Moment hierarchy for the transverse-field Ising ferromagnet on a bond-depleted diamond lattice, J = (−1, −1, −1, −1), h = 3.5

Spins 1/2 with Pauli matrices X, Y, Z sit on an infinite diamond lattice with 1/8 of its bonds removed. Its 3D cell has four sites (A1, A2, B1, B2), and B2(−1,0,0) is B2 shifted by (−1,0,0) cells. Each cell's seven bonds form four symmetry classes:
class 1, J₁ = −1: A1–A2 (making dimers)
class 2, J₂ = −1: A1–B2, A1–B2(−1,0,0), A2–B1, A2–B1(−1,0,0) (making chains)
class 3, J₃ = −1: B1–B2(0,0,−1) (making dimers)
class 4, J₄ = −1: A1–A2(0,1,0) (making dimers)
H = Σ J ZᵢZⱼ − h Σ Xᵢ counts each bond once, with h = 3.5. Bound the ground-state energy per site, e.

Bounds and proved ranges are rounded outwards (lower ends down, upper ends up). Gaps and percentages come from the printed numbers.

Let z₁, z₂, z₃, z₄ be the means of ⟨ZZ⟩ over each class and x(A), x(B) those of ⟨X⟩ over each letter's sites. Then e = −0.25 z₁ − z₂ − 0.25 z₃ − 0.25 z₄ − 1.75 x(A) − 1.75 x(B). Squares give a first bound. Products are symmetrized, so that anticommuting strings cancel, and a string outside H is bounded by ±1.
Call A1 site 0 and A2, B2, B2(−1,0,0), A2(0,1,0) sites 1 to 4, with T₁ = Z₀Z₁, T₂ = Z₀Z₂+Z₀Z₃, T₃ = Z₀Z₄ and T₄ = X₀. For V = −1.12 + 0.14 T₁ + 0.11 T₂ + 0.14 T₃ + T₄,
  0 ≤ V² = 1.2544 − 0.3136 T₁ − 0.2464 T₂ − 0.3136 T₃ − 2.24 T₄ + 0.0196 T₁² + 0.0308 T₁T₂ + 0.0392 T₁T₃ + 0.28 T₁T₄ + 0.0121 T₂² + 0.0308 T₂T₃ + 0.22 T₂T₄ + 0.0196 T₃² + 0.28 T₃T₄ + T₄².
On average T₁ = z₁, T₂ = 2z₂, T₃ = z₄, T₄ = x(A), T₁² = 1, T₁T₂ ≤ 2, T₁T₃ ≤ 1, T₁T₄ = 0, T₂² ≤ 4, T₂T₃ ≤ 2, T₂T₄ = 0, T₃² = 1, T₃T₄ = 0 and T₄² = 1, so −0.3136 z₁ − 0.4928 z₂ − 0.3136 z₄ − 2.24 x(A) ≥ −2.5044.
Call B1 site 0 and A2, A2(1,0,0), B2(0,0,−1) sites 1 to 3, with T₁ = Z₀Z₁+Z₀Z₂, T₂ = Z₀Z₃ and T₃ = X₀. For V = −1.12 + 0.18 T₁ + 0.14 T₂ + T₃,
  0 ≤ V² = 1.2544 − 0.4032 T₁ − 0.3136 T₂ − 2.24 T₃ + 0.0324 T₁² + 0.0504 T₁T₂ + 0.36 T₁T₃ + 0.0196 T₂² + 0.28 T₂T₃ + T₃².
On average T₁ = 2z₂, T₂ = z₃, T₃ = x(B), T₁² ≤ 4, T₁T₂ ≤ 2, T₁T₃ = 0, T₂² = 1, T₂T₃ = 0 and T₃² = 1, so −0.8064 z₂ − 0.3136 z₃ − 2.24 x(B) ≥ −2.5044.
Multiplying by 0.78125 and 0.7626 and adding gives e ≥ −3.86642 + R, with the remainder R = −0.005 z₁ − 0.00004 z₂ − 0.01085 z₃ − 0.005 z₄ − 0.04178 x(B) (rounded away from zero). Since z₁ ≤ 1, z₂ ≤ 1, z₃ ≤ 1, z₄ ≤ 1 and x(B) ≤ 1, R ≥ −0.06267. So e ≥ −3.9291.

Any state bounds e from above. These repeat a unit along the given cell vectors, perhaps with commuting or disjoint gates on top, so that interval arithmetic can evaluate them on the infinite lattice.
optimized unit | repeated by | e ≤
four unentangled spins | (1,0,0) (0,1,0) (0,0,1) | −3.5005
four spins with 7 commuting gates exp(−iθSᶻSᶻ), one a bond, in local axes | (1,0,0) (0,1,0) (0,0,1) | −3.6199
one 16-site cluster | (1,1,0) (1,−1,1) (1,−1,−1) | −3.5858
one 16-site cluster joined by four 4-site gates | (1,1,0) (1,−1,1) (1,−1,−1) | −3.6207

The matrix ⟨P†Q⟩ over any list of operators is positive semidefinite in every state. A ground state averaged over symmetries keeps its energy, so entries can be equated under translations and 4 point operations, and many vanish or coincide by spin symmetries and time reversal. Optimizing over the remaining entries, or moments, is a semidefinite program, whose dual certificate is verified in interval arithmetic. Lists are centred on A1 and B1, with 1 included, and reach is the sum of an operator's sites' distances from the centre, in bonds. For example, with A1, A2, B2, A2(0,1,0) as sites 0 to 3, the matrix's real part includes
P \ Q | Z₀ | Z₁ | Z₂ | Z₃ | iY₀
Z₀ | 1 | z₁ | z₂ | z₄ | x(A)
Z₁ | z₁ | 1 | ⟨Z₁Z₂⟩ | ⟨Z₁Z₃⟩ | 0
Z₂ | z₂ | ⟨Z₁Z₂⟩ | 1 | ⟨Z₂Z₃⟩ | 0
Z₃ | z₄ | ⟨Z₁Z₃⟩ | ⟨Z₂Z₃⟩ | 1 | 0
iY₀ | x(A) | 0 | 0 | 0 | 1

rung | operators added (how many at each centre) | moments | e ≥ | relative gap to −3.6207 | seconds
1 | X, Y, Z to reach 1 (15+12); H's own bond strings to reach 1 (4+3) | 42 | −3.6960 | 2.1% | <0.1
2 | other Pauli strings on bonds to reach 1 (32+24) | 70 | −3.6878 | 1.9% | <0.1
3 | products of spins two steps apart to reach 2 (144+99) | 1341 | −3.6354 | 0.41% | 0.7
4 | X, Y, Z to reach 2 (45+36); H's own bond strings to reach 5 (38+33); three-spin products to reach 2 (162+81) | 3535 | −3.6349 | 0.39% | 8
Three-spin products live on connected triples.

Starting from rung 3's −3.6354, each group of operators is either dropped or extended by one shell, and the extensions' gains were used to choose rung 4:
operators | e ≥ if dropped | next reach (how many) | moments | e ≥ if extended
X, Y, Z | −3.6367 | 2 (45+36) | 1477 | −3.6354
H's own bond strings | −3.6356 | 3 (14+11) | 1607 | −3.6354
other Pauli strings on bonds | −3.6366 | 3 (112+88) | 3162 | −3.6352
products of spins two steps apart | −3.6878 | not run | – | –
three-spin products | absent | 2 (162+81) | 1518 | −3.6353
Dropping products of spins two steps apart costs most, 0.0524 or 356% of that rung's gap.

Rung 4 raises the −3.9291 worked out above to −3.6349, with a separate certificate that isn't printed. So −3.6349 ≤ e ≤ −3.6207, which is 0.1202 to 0.1344 below the unentangled state's −3.5005. Quantum Monte Carlo on 1536 sites at temperature 1/10 gives an uncertified −3.6292 ± 0.0011. Minimizing and maximizing a mean under rung 3 and e ≤ −3.6207 bounds it too.
symmetry-averaged mean | rung 4, uncertified | best trial state | proved range
z₁ | 0.179 | 0.139 | 0.038 to 0.321
z₂ | 0.173 | 0.144 | 0.096 to 0.262
z₃ | 0.169 | 0.146 | not run
z₄ | 0.179 | 0.105 | not run
x(A) | 0.944 | 0.962 | not run
x(B) | 0.959 | 0.969 | 0.913 to 0.986
ZZ on A1–B1 (2 steps) | 0.073 | not run | −0.038 to 0.179
ZZ on A1–A1(1,0,0) (2 steps) | 0.087 | not run | −0.053 to 0.232
ZZ on A1–A2(1,0,0) (3 steps) | 0.090 | not run | −0.109 to 0.247
ZZ on A1–A2(0,0,1) (3 steps) | 0.096 | not run | not run
ZZ on A1–B1(0,1,1) (4 steps) | 0.085 | not run | not run

At other values of h, rung 3 and a state with commuting gates, its repeating unit and angles chosen afresh for each row, give these bounds, beside some of the rung's uncertified means:
h | e ≥ | e ≤ | relative gap | x(A) | x(B) | ZZ on A1–B1
0.5 | −1.7867 | −1.7865 | 0.011% | 0.13 | 0.17 | 0.98
1.5 | −2.0890 | −2.0826 | 0.31% | 0.42 | 0.51 | 0.78
2.5 | −2.7315 | −2.6960 | 1.3% | 0.79 | 0.84 | 0.32
4.5 | −4.6008 | −4.5947 | 0.13% | 0.97 | 0.98 | 0.03
5.5 | −5.5812 | −5.5781 | 0.056% | 0.98 | 0.99 | 0.02
7.5 | −7.5589 | −7.5577 | 0.016% | 0.99 | 0.99 | 0.01